Replacing the long-range repulsion in a C₁₂H₁₂ non-Kekulé diradical with one hexagon by a short-range lower bound

The molecule is C₁₂H₁₂, with the SMILES [CH2]C(=C)c1ccc([CH2])cc1C=C. Its 12 carbons, numbered in that order, have one π orbital each, and the 12 bonds are 1–2–3, 4–5–6–7–8, 9–10–11–12, 2–4, 4–10 and 7–9. The Hamiltonian is H = −t Σ hᵢⱼ + U Σ nᵢ↑nᵢ↓ + Σ Vᵢⱼ(nᵢ − 1)(nⱼ − 1), where hᵢⱼ = Σσ (c†ᵢσ cⱼσ + h.c.) hops along a bond. Here t = 2.4 eV and U = 11.26 eV. The geometry is idealized as flat, with bonds of 1.4 Å, regular rings, radial bonds from the rings and 120° angles in the chains; 1–2–4–5 and 4–10–11–12 are trans. The last sum has each pair of atoms once. At r Å apart, Vᵢⱼ is Ohno's form U/√(1 + (Ur/14.4)²) rounded to 0.01 eV, which at the shortest distances gives 7.59 eV at 1.40 Å, 5.25 eV at 2.425 Å and 4.68 eV at 2.80 Å.

E₀ is the lowest energy of this finite Pariser–Parr–Pople model with 12 π electrons. How much of the repulsion can a short-range model keep, while staying below it as an operator?

Bounds are rounded outwards (lower ones down, upper ones up), and the uniform repulsion W is rounded down. Errors come from the printed numbers.

Up to one-body terms the repulsion is ½Σᵢⱼ Vᵢⱼnᵢnⱼ, with Vᵢᵢ = U. Some of its rows are:
atom 1: 11.26, 7.59, 5.25, 5.25, 3.67, 2.87, 2.77, 2.20, 3.28, 4.68, 5.25, 3.67
atom 2: 7.59, 11.26, 7.59, 7.59, 5.25, 3.67, 3.28, 2.51, 3.67, 5.25, 4.68, 3.28
atom 3: 5.25, 7.59, 11.26, 5.25, 4.68, 3.28, 2.77, 2.20, 2.87, 3.67, 3.28, 2.51
atom 4: 5.25, 7.59, 5.25, 11.26, 7.59, 5.25, 4.68, 3.28, 5.25, 7.59, 5.25, 3.67
atom 5: 3.67, 5.25, 4.68, 7.59, 11.26, 7.59, 5.25, 3.67, 4.68, 5.25, 3.67, 2.87
atom 6: 2.87, 3.67, 3.28, 5.25, 7.59, 11.26, 7.59, 5.25, 5.25, 4.68, 3.28, 2.77

Put xᵢ = nᵢ − 1, so that Σxᵢ = 0; all eigenvalues below are on such neutral vectors. If V − W is positive semidefinite on them, dropping ½x·(V − W)x can only lower the energy. This is Onsager's argument, and it leaves the repulsion W and a one-body potential. The simpler model's ground state, tried in the full H, also gives an upper bound. A uniform on-site W can be as large as V's least eigenvalue, 1.630 eV, whose charge pattern is (0.07, −0.31, 0.10, 0.51, −0.31, 0.25, −0.30, 0.06, 0.31, −0.48, 0.20, −0.10). With W = 1.63 eV, the dropped term's mean in H's numerical ground state is spread over V's eigenvectors as follows.

eigenvalue v | ⟨x²⟩ along it | ½(v − 1.63)⟨x²⟩
1.630 | 0.7886 | 0.000
2.161 | 0.5942 | 0.158
2.389 | 0.5910 | 0.224
3.103 | 0.5218 | 0.384
3.712 | 0.5320 | 0.554
4.896 | 0.3032 | 0.495
5.777 | 0.2630 | 0.545
7.180 | 0.2113 | 0.586
9.295 | 0.1451 | 0.556
14.326 | 0.0817 | 0.519
18.056 | 0.0684 | 0.562

A small semidefinite program then chooses, for each of three ranges, a W that is positive semidefinite on neutral vectors and makes that mean nearly least, and V − W ⪰ 0 is checked exactly after rounding. The longest-ranged W is not shown. The table has each entry where some W isn't 0.

atom or pair | V | W on-site | W up to one bond
1 | 11.26 | 5.16 | 5.10
2 | 11.26 | 0.54 | 3.04
3 | 11.26 | 5.17 | 4.53
4 | 11.26 | 1.79 | 3.45
5 | 11.26 | 1.09 | 4.77
6 | 11.26 | 3.11 | 4.61
7 | 11.26 | 0.30 | 3.99
8 | 11.26 | 5.69 | 5.31
9 | 11.26 | 2.70 | 4.62
10 | 11.26 | 0.75 | 3.56
11 | 11.26 | 1.33 | 3.24
12 | 11.26 | 4.18 | 5.19
1–2 | 7.59 | 0 | 1.09
2–3 | 7.59 | 0 | 0.49
2–4 | 7.59 | 0 | 0.95
4–5 | 7.59 | 0 | 1.27
4–10 | 7.59 | 0 | 0.84
5–6 | 7.59 | 0 | 1.69
6–7 | 7.59 | 0 | 1.16
7–8 | 7.59 | 0 | 1.52
7–9 | 7.59 | 0 | 1.44
9–10 | 7.59 | 0 | 1.29
10–11 | 7.59 | 0 | 0.91
11–12 | 7.59 | 0 | 0.90

Each interacting model's energy is certified by Barta's inequality in Lieb's cone of spin-reflection-positive states, in about 15 s. The best determinant found, with Sᶻ = 1, gives −23.415 eV, which is 1.378 eV above the last row's upper bound. Errors are measured from that bound, as shares of this correlation energy.

W | largest eigenvalue of V − W | dropped term's mean in H's state | Σ⟨nᵢ↑nᵢ↓⟩ in the simpler model | E₀ ≥ | E₀ ≤ | lower bound's error
none (Hartree) | 18.06 | 7.925 | degenerate | −34.482 | – | 703%
uniform on-site | 16.43 | 4.583 | 2.47 | −30.208 | −23.729 | 393%
on-site | 15.35 | 3.342 | 2.27 | −28.663 | −24.124 | 281%
up to one bond | 11.89 | 1.600 | 2.18 | −26.552 | −24.598 | 128%
up to two bonds | 7.07 | 0.849 | 2.12 | −25.698 | −24.730 | 66%
all of V | 0.00 | 0.000 | 2.05 | −24.794 | −24.793 | –

Cutting V off in the fluctuations x, while keeping the one-body potential, isn't safe. Taking U alone or U and the bonds' Vᵢⱼ as W leaves least eigenvalues of −9.63 and −11.40 eV in V − W, and gives energies of about −14.281 and −31.269 eV, the first of which is above E₀.